Whole electrons as constraints: HCPH⁺ as the C–P bond stretches, (6e, 6o)

The model geometry is planar Cs, with these bond lengths in Å: C–P 1.55; C–H1 1.07; P–H2 1.38. Angles: H1–C–P 159°, H2–P–C 150°. Dihedral: H1–C–P–H2 180°. From there C–P is set to r = 1.55, 3.1, 3.9 and 5 Å, the pieces moving rigidly. At each point H is the Coulomb Hamiltonian of 6 electrons in the 6 active orbitals of a ¹A′ CASSCF/cc-pVDZ solution, with 8 inner orbitals (7 a′, 1 a″) kept full. This finite model is defined by its integrals in double precision, and its lower bounds say nothing about the continuum.

The active orbitals are rotated to diagonalize their Löwdin population on one side of the bond, A (C and H1), assigned to A if that exceeds ½, and made natural within each side. At 5 Å, A has orbitals 1, 2 and 3 of these (Cs labels):
1 (a′): on C; C 2s 70%, C 2p 30%
2 (a″): C 2pπ
3 (a′): C 2p
4 (a′): on P; P 3s 67%, P 3p 27%
5 (a″): P 3pπ
6 (a′): P 3p

E(r) is H's lowest singlet eigenvalue, in millihartree (mEh) from −379.445 hartree, and the stretching energy is E(5 Å) − E(1.55 Å). Do the density-matrix lower bounds share out fractions of an electron, and what does it buy to forbid that?

Energy bounds are rounded outwards (lower ones down, upper ones up). The gaps and percentages that follow come from the printed numbers.

⟨H⟩ is linear in the one- and two-electron density matrices (the moments), so its minimum under conditions that every state obeys is a lower bound, here certified in interval arithmetic. The minimizing moments are called the optimum. With annihilators a, occupations n = a†a and their total N, ⟨B†B⟩ ≥ 0 for any linear combination B of monomials aa (D), a†a† (Q) or a†a (G). For aaa (T1) or a†aa (T2), the three-electron terms cancel in ⟨B†B + BB†⟩ ≥ 0. The moments are spin-invariant, and obey the sum rules ⟨X(N − 6)⟩ = ⟨XS_z⟩ = 0 for X = 1 or a†a.

A count K, meaning a sum of occupations with integer coefficients, has integer eigenvalues, so ⟨(K − j)(K − j − 1)⟩ ≥ 0 for every whole j. This cut is linear in the moments. It says that if ⟨K⟩ has the fractional part f, then K's variance is at least f(1 − f), where G only asks for 0.

Full CI gives a numerically exact trial state Ψ, and a stretching energy of 204.364 mEh. Each lower bound below is followed by its gap to the trial energy, as a share of that. N_A counts the active electrons on A, and is listed by its mean and variance (rounded and uncertified). A ! marks a variance that no state could have.
r | E ≤ | N_A in Ψ | E ≥ by DQG | its N_A | E ≥ by DQG+T1+T2 | its N_A
1.55 Å | −0.008 | 2.922, 0.721 | −7.78 (3.8%) | 2.922, 0.673 | −1.167 (0.57%) | 2.922, 0.709
3.1 Å | 191.839 | 2.966, 0.038 | 177.79 (6.9%) | 2.863, 0.041 ! | 191.382 (0.22%) | 2.960, 0.039
3.9 Å | 198.794 | 2.996, 0.004 | 182.69 (7.9%) | 2.833, 0.016 ! | 198.721 (0.036%) | 2.995, 0.004
5 Å | 204.356 | 3.000, 0.000 | 183.1 (10%) | 2.793, 0.013 ! | 204.348 (0.0039%) | 3.000, 0.000
So at 5 Å, DQG shares the charge between the sides as no state or mixture of states could.

At 5 Å, Ψ has the leading weights |210210⟩ 0.941, |012210⟩ 0.030, |210012⟩ 0.028, |012012⟩ 0.00089 (digits are occupations), and the mean occupations 1.94, 1.00, 0.06, 1.94, 1.00, 0.06. The DQG optimum has 1.86, 0.83, 0.11, 1.93, 1.16, 0.12. A search over coefficients 0 and ±1 now adds, at first one at a time, cuts that are violated by over 0.001 (n with no arrow counts both spins). Each line describes the optimum under the cuts above it, only the first few are shown, and a sum marked ≈ was taken before rounding. From DQG, each line's cut is the best of up to six tried, except an opening one for N_A.

From DQG, where E ≥ 183.1:
K = N_A = n₁ + n₂ + n₃ has the mean 1.857 + 0.829 + 0.108 ≈ 2.793 and, from its terms' variances and covariances, the variance 0.264 + 0.151 + 0.203 + 2(−0.065 − 0.190 − 0.047) ≈ 0.013, below 0.793×0.207 = 0.164 (in Ψ, 3.000 and 0.000). Imposing ⟨(K − 2)(K − 3)⟩ ≥ 0 gives E ≥ 197.15, with 66% of the gap closed.
K = n₄↓ + n₅↑ + n₆↓ − n₁↓ − n₃↓ has the mean 0.500 and the variance 0.199, below 0.500×0.500 = 0.250 (in Ψ, 0.500 and 0.250). Imposing ⟨K(K − 1)⟩ ≥ 0 gives E ≥ 200.85, with 84% of the gap closed so far.
K = n₂↓ + n₄↓ − n₄↑ has the mean 0.500 and the variance 0.229, below 0.500×0.500 = 0.250 (in Ψ, 0.500 and 0.250). Imposing ⟨K(K − 1)⟩ ≥ 0 gives E ≥ 202.07, with 89% of the gap closed so far.
K = n₁↑ + n₂↓ − n₁↓ has the mean 0.499 and the variance 0.229, below 0.499×0.501 = 0.250 (in Ψ, 0.500 and 0.250). Imposing ⟨K(K − 1)⟩ ≥ 0 gives E ≥ 203.048, with 94% of the gap closed so far.
K = n₁↑ + n₄ + n₅ + n₆ − n₂ has the mean 2.970 and the variance 0.012, below 0.970×0.030 = 0.029 (in Ψ, 2.969 and 0.030). Imposing ⟨(K − 2)(K − 3)⟩ ≥ 0 gives E ≥ 203.224, with 95% of the gap closed so far.

At 3.1 Å, the orbitals are 1 [on C, a′], 2 [C 2pπ, a″], 3 [C 2p, a′], 4 [on P, a′], 5 [P 3pπ, a″] and 6 [P 3p, a′], with the first 3 on A. Ψ has the leading weights |210210⟩ 0.906, |110211⟩ 0.027, |210012⟩ 0.026, |012210⟩ 0.025, and the mean occupations 1.92, 0.99, 0.06, 1.94, 1.01, 0.09. The DQG optimum has 1.86, 0.91, 0.09, 1.93, 1.08, 0.13.

From DQG, where E ≥ 177.79:
K = N_A = n₁ + n₂ + n₃ has the mean 1.858 + 0.913 + 0.092 ≈ 2.863 and, from its terms' variances and covariances, the variance 0.227 + 0.084 + 0.171 + 2(−0.032 − 0.163 − 0.025) ≈ 0.041, below 0.863×0.137 = 0.118 (in Ψ, 2.966 and 0.038). Imposing ⟨(K − 2)(K − 3)⟩ ≥ 0 gives E ≥ 181.46, with 26% of the gap closed.
K = n₂↑ + n₄↑ − n₄↓ has the mean 0.492 and the variance 0.236, below 0.492×0.508 = 0.250 (in Ψ, 0.497 and 0.252). Imposing ⟨K(K − 1)⟩ ≥ 0 gives E ≥ 182.35, with 32% of the gap closed so far.
K = n₃↑ + n₅↑ − n₃↓ has the mean 0.5076 and the variance 0.2402, below 0.5076×0.4924 = 0.2499 (in Ψ, 0.5037 and 0.2515). Imposing ⟨K(K − 1)⟩ ≥ 0 gives E ≥ 182.56, with 34% of the gap closed so far.

The lower bounds after up to 42 such cuts each (at most 12 a round), with the share of each gap that the cut for N_A alone closes, and that all of them close (– if the search found none violated by over 0.001, or there was no gap):
r | DQG and cuts | N_A alone | all cuts | DQG+T1+T2 and cuts | N_A alone | all cuts
1.55 Å | −7.78 (3.8%) | – | – | −1.167 (0.57%) | – | –
3.1 Å | 182.62 (4.5%) | 26% (E ≥ 181.46) | 34% | 191.382 (0.22%) | – | –
3.9 Å | 196.24 (1.2%) | 55% (E ≥ 191.55) | 84% | 198.721 (0.036%) | – | –
5 Å | 203.798 (0.27%) | 66% (E ≥ 197.15) | 97% | 204.348 (0.0039%) | – | –

At 5 Å, DQG with cuts (2.7 s, the whole search included) is still looser than DQG+T1+T2 without (0.7 s). In this orbital space the stretching energy is at least 183.1 − (−0.008) = 183.108 mEh by DQG, and at least 204.348 − (−0.008) = 204.356 by DQG+T1+T2.